Two unequal rooms joined by three doors

The hard box 0 < x < 17, 0 < y < 12 has a thin hard wall at x = 9, open for 0 < y < 1, 4 < y < 7 and 9 < y < 10. Bound the lowest levels of the continuum −∇².

Bounds, including those on the lowest level's shift, are rounded outwards (lower ones down, upper ones up). Gaps, percentages and the shift come from the printed numbers.

Without the wall, the first levels are 433π²/41616 = 0.1027 and 865π²/41616 = 0.2051. With the doors shut, the first is 25π²/1296 = 0.19039. At energy E, the mode sin qy with q = mπ/12 has κ = √(q² − E), and with unit value at the wall and zero at both ends, its slope drops there by D = κ(coth 9κ + coth 8κ).

Weinstein's method lowers the levels by relaxing ψ = 0 on the wall to the single condition ∫gψ dy = 0. Take g = 2 on (1.25, 3.75), 12 on (3.75, 4), 12 on (7, 7.25), 3 on (7.25, 8.75), 4 on (8.75, 9), 4 on (10, 10.25) and 1 on (10.25, 12), so that G = ∫g sin qy dy = [2 cos(5q/4) + 10 cos(15q/4) − 12 cos(4q) + 12 cos(7q) − 9 cos(29q/4) + cos(35q/4) − 4 cos(9q) + 4 cos(10q) − 3 cos(41q/4) − cos(12q)]/q. At E = 0.177:

m | κ | D | G | G²/D ≤
1 | 0.32933i | −2.428 | 13.8743 | −79.28
2 | 0.3117 | 0.6300 | −0.858 | 1.17
3 | 0.66321 | 1.3265 | 4.9576 | 18.53
4 | 0.9590 | 1.918 | 3.751 | 7.34
5 | 1.2395 | 2.479 | −5.111 | 10.54
6 | 1.5134 | 3.027 | −5.613 | 10.41
7 | 1.7836 | 3.567 | 5.005 | 7.03
8 | 2.0517 | 4.103 | 1.206 | 0.36
9 | 2.3183 | 4.637 | −1.290 | 0.36
10 | 2.584 | 5.168 | −1.134 | 0.25

The later terms add at most 21.66, for a total of at most −1.63. A negative total means that the constraint removes the one level below E, so λ₁ ≥ 0.177. From above, let ψ solve −∇²ψ = Eψ in each room. Across the doors it is piecewise linear, with 0 at the ends and 0 at 0.5, 4 at 4.5, 6 at 5.5, 5 at 6.5 and 1 at 9.5. Its transform is F = [−8 sin(4q) + 6 sin(9q/2) + 3 sin(11q/2) + 9 sin(13q/2) − 10 sin(7q) − 2 sin(9q) + 4 sin(19q/2) − 2 sin(10q)]/q². At E = 0.18:

m | κ | D | F | F²D ≤
1 | 0.33386i | −3.080 | 12.752 | −500.8
2 | 0.30685 | 0.6207 | 2.297 | 3.3
3 | 0.6609 | 1.322 | −9.776 | 126.4
4 | 0.9574 | 1.915 | −4.559 | 39.9
5 | 1.2383 | 2.477 | 6.686 | 110.8
6 | 1.5124 | 3.025 | 4.389 | 58.3
7 | 1.783 | 3.566 | −3.820 | 52.1
8 | 2.051 | 4.102 | −1.974 | 16.0
9 | 2.3177 | 4.635 | 0.932 | 4.1
10 | 2.5834 | 5.167 | 0.164 | 0.2

The later terms add at most 88.0, for a total of at most −1.7. This has the sign of ∫|∇ψ|² − Eψ², so λ₁ ≤ 0.18. With several functions of each kind the sums become matrices, whose negative eigenvalues count the levels. The first row below starts afresh, with a constant g on each piece of wall and a single hat function in each door, and later rows subdivide these, most finely near the wall's tips.

functions g, ψ | λ₁ | λ₂ | λ₃ | λ₄ | λ₁'s gap/shift | time
3, 3 | 0.171 to 0.183 | 0.2112 to 0.2155 | 0.3906 to 0.3949 | 0.4221 to 0.4268 | 101% | 0.1 s
16, 10 | 0.1778 to 0.1792 | 0.2132 to 0.2139 | 0.3933 to 0.3939 | 0.4250 to 0.4257 | 12% | 0.2 s
29, 23 | 0.17831 to 0.17866 | 0.2134 to 0.2136 | 0.3935 to 0.3937 | 0.4252 to 0.4255 | 2.9% | 0.2 s
58, 52 | 0.178463 to 0.178495 | 0.2134 to 0.2136 | 0.3936 to 0.3937 | 0.4253 to 0.4254 | 0.27% | 0.6 s

The shift of λ₁ from the shut room is 0.01189 to 0.01193, and the table divides by the first. That is 14% of what removing the wall would give, with 42% of it open.